Ising model on the oblique lattice, with J₁, J₂, J₃, J₆ and h

The infinite oblique lattice consists of the integer points (x, y), with metric R² = 3x² + 2xy + 4y². Each site has a spin σ = ±1, and H = Σ J σᵢσⱼ − Σ h σᵢ, counting each pair once, with couplings labelled by symmetry class.

class | R² | example | pairs per site
1 | 3 | (0,0) to (1,0) | 1
2 | 4 | (0,0) to (0,1) | 1
3 | 5 | (1,0) to (0,1) | 1
6 | 15 | (1,0) to (0,2) | 1

Bound the ground-state energy per site, E₀, for (J₁, J₂, J₃, J₆, h) = (−4, 3, −1, 1, 2), (5, 4, 3, −1, 5), (3, 3, 2, 1, 11), (−8, −7, 5, 6, 6), (3, 1, 3, −3, 1) and (−4, −3, 2, −1, 1).

With spatial averages M = ⟨σ⟩ and C = ⟨σᵢσⱼ⟩, the energy per site is E = J₁C₁ + J₂C₂ + J₃C₃ + J₆C₆ − hM. An inequality that holds in every state of a small cluster can be averaged over all the cluster's symmetry images. That makes it a linear constraint on these moments in any configuration, periodic or not. Below, a, b, c, … are the values on a cluster's sites, in order, and brackets give the classes of their pairs. Each step adds a constraint that the last optimum violates, and minimizes E again. The steps were picked from a wider search, with the final certificate known.

For (−4, 3, −1, 1, 2), E = −2M − 4C₁ + 3C₂ − C₃ + C₆. Term by term, E ≥ −11 at the moments (M, C₁, C₂, C₃, C₆) = (1, 1, −1, 1, −1).
On the pair a (1,0), b (0,2) [in class 6], L₁ = ⟨(1−a)(1−b)⟩ = 1 − 2M + C₆ ≥ 0. It was −2 at the last optimum; now linear programming gives E ≥ −9 at (1, 1, −1, 1, 1).
On (0,0), (0,1) [in class 2], L₂ = ⟨(1−a)(1−b)⟩ = 1 − 2M + C₂ ≥ 0. It was −2, but (0, 1, −1, 1, −1) still reaches −9.
On the triangle a (0,0), b (1,0), c (0,1) [ab in class 1; ac in 2; bc in 3], ⟨(a−b+c)²⟩ = 3 − 2C₁ + 2C₂ − 2C₃ ≥ 1, as the sum is odd, so L₃ = 1 − C₁ + C₂ − C₃ ≥ 0. It was −2; now E ≥ −7 at (0, 1, −1, −1, −1).
On (1,0), (0,1), (0,2) [bc in 2; ab in 3; ac in 6], (a+b+c)² ≥ 1 gives L₄ = 1 + C₂ + C₃ + C₆ ≥ 0. It was −2; now E ≥ −17/3 at (1/3, 1, −1/3, −1/3, −1/3).
The certificate is E + 17/3 = (1/3)L₁ + (2/3)L₂ + (5/3)L₃ + (2/3)L₄ + (7/3)(1 − C₁), in which no term is negative. From above, a search of periodic cells suggests σ = −1 only where y ≡ 0 mod 3 (3-site cell). Per cell 0 of 3, 2 of 3, 2 of 3 and 2 of 3 pairs are antiparallel, which matches the optimum, so E₀ = −17/3.
Relative to the ordering energy (a uniformly random configuration’s energy minus this one’s), 17/3, the gap went 94%, 59%, 59%, 24%, 0, and dropping one constraint reopens it to 5.9% (L₁), 24% (L₂), 59% (L₃) or 24% (L₄). For general couplings the multipliers are (4J₆ + h − 2J₂ − 2J₃)/6 on L₁, (J₂ + J₃ − 2J₆ + h)/3 on L₂, (2J₂ − 4J₃ + 2J₆ − h)/6 on L₃, (2J₂ + 2J₃ + 2J₆ − h)/6 on L₄ and (4J₃ + h − 6J₁ − 2J₂ − 2J₆)/6 on (1 − C₁). Varying h alone, the proof holds for 0 ≤ h ≤ 6. Above 6 the structure is beaten by σ = +1 everywhere, with moments (1, 1, 1, 1, 1).

For (5, 4, 3, −1, 5), E = −5M + 5C₁ + 4C₂ + 3C₃ − C₆. With L₁ to L₄, E ≥ −13 at (0, −1, −1, −1, 1).
On the sites of L₃, (a+b+c)² ≥ 1 gives L₅ = 1 + C₁ + C₂ + C₃ ≥ 0. It was −2; now E ≥ −10 at (1, −1, 1, −1, 1).
On (1,0), (0,1) [in class 3], L₆ = ⟨(1−a)(1−b)⟩ = 1 − 2M + C₃ ≥ 0. It was −2; now E ≥ −17/2 at (1/2, −1, 0, 0, 1).
On (0,0), (1,0) [in class 1], L₇ = ⟨(1−a)(1−b)⟩ = 1 − 2M + C₁ ≥ 0. It was −1; now E ≥ −7 at (0, −1, −1, 1, 1).
On the sites of L₄, (b+c−a)² ≥ 1 gives L₈ = 1 + C₂ − C₃ − C₆ ≥ 0. It was −2; now E ≥ −20/3 at (1/3, −1/3, −1/3, −1/3, 1).
The certificate is E + 20/3 = (2/3)L₂ + (19/6)L₅ + (11/6)L₇ + (1/6)L₈ + (5/6)(1 − C₆). Take σ = −1 only where x − y ≡ 0 mod 3 (3-site cell). Per cell 2 of 3, 2 of 3, 2 of 3 and 0 of 3 pairs are antiparallel, which matches the optimum, so E₀ = −20/3.
Relative to the ordering energy, 20/3, the gap went 95%, 50%, 28%, 5.0%, 0, and dropping one constraint reopens it to 95% (L₅), 28% (L₇) or 5.0% (L₈). Dropping just L₂ costs nothing. For general couplings the multipliers are (J₂ + J₃ + h − 2J₁)/3 on L₂, (2J₁ + 2J₂ + 2J₃ − h)/6 on L₅, (4J₁ − 2J₂ − 2J₃ + h)/6 on L₇, (2J₁ + 2J₂ − 4J₃ − h)/6 on L₈ and (4J₃ + h − 2J₁ − 2J₂ − 6J₆)/6 on (1 − C₆). Varying h alone, the proof holds for 3 ≤ h ≤ 6. Below 3 the structure is beaten by σ = −1 only where 2x + y ≡ 0, 1 mod 4 (4-site cell), with moments (0, −1, 0, 0, 1).

For (3, 3, 2, 1, 11), E = −11M + 3C₁ + 3C₂ + 2C₃ + C₆. With L₁ to L₈, E ≥ −20/3 at (1/3, −1/3, −1/3, −1/3, −1/3).
On the parallelogram a (1,−1), b (0,0), c (1,0), d (0,1) [bc in 1; ac, bd in 2; ab, cd in 3; ad in 6], ⟨(a+b+c+d−1)²⟩ = 5 − 8M + 2C₁ + 4C₂ + 4C₃ + 2C₆ ≥ 1, so L₉ = 2 − 4M + C₁ + 2C₂ + 2C₃ + C₆ ≥ 0. It was −4/3; now E ≥ −11/2 at (1/2, 0, 0, 0, 0).
The certificate is E + 11/2 = (1/8)L₁ + (5/4)L₂ + (1/4)L₆ + (17/8)L₇ + (7/8)L₉. Take σ = −1 only where x − y ≡ 0 mod 4 (4-site cell). Per cell 2 of 4, 2 of 4, 2 of 4 and 2 of 4 pairs are antiparallel, which matches the optimum, so E₀ = −11/2.
Relative to the ordering energy, 11/2, the gap went 21%, 0, and dropping one constraint reopens it to 3.0% (L₁), 15% (L₂), 9.1% (L₆), 52% (L₇) or 21% (L₉). The simpler choice of σ = −1 only where x − y ≡ 0 mod 3 (3-site cell) has moments (1/3, −1/3, −1/3, −1/3, 1), so the certificate's nonzero term is L₁ = 4/3, and it lies (1/8)·(4/3) = 1/6 above the lower bound.

For (−8, −7, 5, 6, 6), E = −6M − 8C₁ − 7C₂ + 5C₃ + 6C₆. With L₁ to L₉, E ≥ −26 at (0, 1, 1, −1, −1).
On the sites of L₃, (b+c−a)² ≥ 1 gives L₁₀ = 1 − C₁ − C₂ + C₃ ≥ 0. It was −2; now E ≥ −16 at (0, 1, 1, 1, −1).
On the sites of L₄, (a−b+c)² ≥ 1 gives L₁₁ = 1 − C₂ − C₃ + C₆ ≥ 0. It was −2; now E ≥ −14 at (0, 1, 0, 0, −1).
The certificate is E + 14 = 3L₁ + 6L₁₀ + L₁₁ + 2(1 − C₁) + 2(1 + C₆). Take σ = −1 only where y ≡ 0, 1 mod 4 (4-site cell). Per cell 0 of 4, 2 of 4, 2 of 4 and 4 of 4 pairs are antiparallel, which matches the optimum, so E₀ = −14.
Relative to the ordering energy, 14, the gap went 86%, 14%, 0, and dropping one constraint reopens it to 21% (L₁), 86% (L₁₀) or 14% (L₁₁). As C₂ = −(1/2)L₁₀ − (1/2)L₁₁ + (1/2)(1 − C₁) + (1/2)(1 + C₆), any configuration within ε of E₀ has −(1/2)ε ≤ C₂ ≤ (1/4)ε.

For (3, 1, 3, −3, 1), E = −M + 3C₁ + C₂ + 3C₃ − 3C₆. With L₁ to L₁₁, E ≥ −8 at (0, −1, 1, −1, 1).
On the sites of L₄, (a+b−c)² ≥ 1 gives L₁₂ = 1 − C₂ + C₃ − C₆ ≥ 0. It was −2; now E ≥ −6 at (0, −1, 0, 0, 1).
The certificate is E + 6 = 2L₅ + (1/2)L₇ + L₁₂ + (1/2)(1 + C₁) + 2(1 − C₆). Take σ = −1 only where 2x + y ≡ 0, 1 mod 4 (4-site cell). Per cell 4 of 4, 2 of 4, 2 of 4 and 0 of 4 pairs are antiparallel, which matches the optimum, so E₀ = −6.
Relative to the ordering energy, 6, the gap went 33%, 0, and dropping one constraint reopens it to 58% (L₅), 8.3% (L₇) or 33% (L₁₂). For general couplings the multipliers are (J₂ + J₃)/2 on L₅, h/2 on L₇, (J₃ − J₂)/2 on L₁₂, (2J₁ − J₂ − J₃ − h)/2 on (1 + C₁) and (J₂ − J₃ − 2J₆)/2 on (1 − C₆). Varying h alone, the proof holds for 0 ≤ h ≤ 2. Above 2 the structure is beaten by σ = −1 only where x − y ≡ 0 mod 3 (3-site cell), with moments (1/3, −1/3, −1/3, −1/3, 1).

For (−4, −3, 2, −1, 1), E = −M − 4C₁ − 3C₂ + 2C₃ − C₆. With L₁ to L₁₂, E ≥ −7 at (1, 1, 1, 1, 1).
The certificate is E + 7 = (1/2)L₆ + (3/2)L₁₀ + (5/2)(1 − C₁) + (3/2)(1 − C₂) + (1 − C₆). Take σ = +1 everywhere. Per cell 0 of 1, 0 of 1, 0 of 1 and 0 of 1 pairs are antiparallel, which matches the optimum, so E₀ = −7.
Relative to the ordering energy, 7, dropping one constraint reopens the gap to 14% (L₁₀). Dropping just L₆ costs nothing. As C₃ = 1 + L₁₀ − (1 − C₁) − (1 − C₂), and C₃ ≤ 1 always, any configuration within ε of E₀ has 1 − (2/3)ε ≤ C₃ ≤ 1.

The searches whose results were kept took 0.3 s.